An electron in an orthorhombic nanocrystal with 20 facets

In nm, the crystal is cut out by y ≤ 5, z ≤ 5, x + y ≤ 6, y + z ≤ 6 and x + y + z ≤ 10, with their images under all sign changes. Bound the lowest eigenvalue λ of the continuum −∇² with hard walls, and the confinement energy 38.1λ/m meV for an effective mass of m = 0.13 electron masses.

Bounds are rounded outwards (lower ones down, upper ones up). Gaps, percentages and energies in meV come from the printed bounds.

facet | copies | corners | area | distance from (0, 0, 0) | copies×area/distance
y = 5 | 2 | (−1, 5, −1), (−1, 5, 1), (1, 5, 1), (1, 5, −1) | 4 | 5 | 8/5
z = 5 | 2 | (−4, −1, 5), (4, −1, 5), (5, 0, 5), (4, 1, 5), (−4, 1, 5), (−5, 0, 5) | 18 | 5 | 36/5
x + y = 6 | 4 | (6, 0, −4), (4, 2, −4), (1, 5, −1), (1, 5, 1), (4, 2, 4), (6, 0, 4) | 31√2 | 3√2 | 124/3
y + z = 6 | 4 | (−1, 5, 1), (−4, 2, 4), (−4, 1, 5), (4, 1, 5), (4, 2, 4), (1, 5, 1) | 23√2 | 3√2 | 92/3
x + y + z = 10 | 8 | (6, 0, 4), (4, 2, 4), (4, 1, 5), (5, 0, 5) | 3√3/2 | 10√3/3 | 18/5

The volume is 40/3 + 60 + 248 + 184 + 40 = 1636/3, and a ball of that volume has a lower level (Faber–Krahn), so λ ≥ 0.3842. A trial state that is constant on scaled copies of the surface gives λ ≤ π²Σ(area/distance)/(3×volume) ≈ π²×84.400/(3×545.33), at most 0.5092.

The section at height z or −z has the area S = 70 for 0 ≤ z ≤ 1, 72 − 2z² for 1 ≤ z ≤ 4 and 168 − 40z + 2z² for 4 ≤ z ≤ 5. By Faber–Krahn in the plane it costs at least V = (2.4048255…)²π/S, so the lowest level of −f″ + Vf is a lower bound. With each slab's least V, integrate −f″ + Vf = 0.377f downwards from f(5) = 0:

down to z | largest S | V ≥ | −f′/f
4.75 | 23.13 | 0.785 | 4.03
4.5 | 28.50 | 0.637 | 2.05
4.25 | 34.13 | 0.532 | 1.38
4 | 40.00 | 0.454 | 1.04
3.75 | 43.88 | 0.414 | 0.834
3.5 | 47.50 | 0.382 | 0.691
3.25 | 50.88 | 0.357 | 0.585
3 | 54.00 | 0.336 | 0.501
2.75 | 56.88 | 0.319 | 0.432
2.5 | 59.50 | 0.305 | 0.374
2.25 | 61.88 | 0.293 | 0.323
2 | 64.00 | 0.283 | 0.277
1.75 | 65.88 | 0.275 | 0.235
1.5 | 67.50 | 0.269 | 0.196
1.25 | 68.88 | 0.263 | 0.160
1 | 70.00 | 0.259 | 0.125
0.75 | 70.00 | 0.259 | 0.093
0.5 | 70.00 | 0.259 | 0.062
0.25 | 70.00 | 0.259 | 0.032
0 | 70.00 | 0.259 | 0.0021

With no node and f still growing at the middle, λ ≥ 0.377. Among states even under x → −x, y → −y and z → −z, Liu's Crouzeix–Raviart bound (11335 faces) puts the first two levels above 0.407 and 1.1. Given the second, Lehmann–Goerisch turns each Ritz upper bound into a lower one, here with polynomials on 97 tetrahedra:

degree | functions | lower | upper | gap/upper | time
2 | 134 | 0.4260 | 0.4346 | 2.0% | 20 ms
3 | 445 | 0.42915 | 0.42938 | 0.054% | 50 ms
4 | 1048 | 0.429235 | 0.429281 | 0.011% | 0.1 s
6 | 3518 | 0.4292546 | 0.4292612 | 0.0015% | 0.9 s

With 0.4292546 ≤ λ ≤ 0.4292612, the energy is 125.804 to 125.807 meV, of which Faber–Krahn proves 90% and the slices 88%. The lowest level that is odd under x → −x lies in [0.81418, 0.81431], by the same method, so it is 112.81 to 112.86 meV higher. The lowest level that is odd under y → −y lies in [0.95401, 0.95425], by the same method, so it is 153.79 to 153.87 meV higher. The lowest level that is odd under z → −z lies in [0.82534, 0.82558], by the same method, so it is 116.08 to 116.16 meV higher.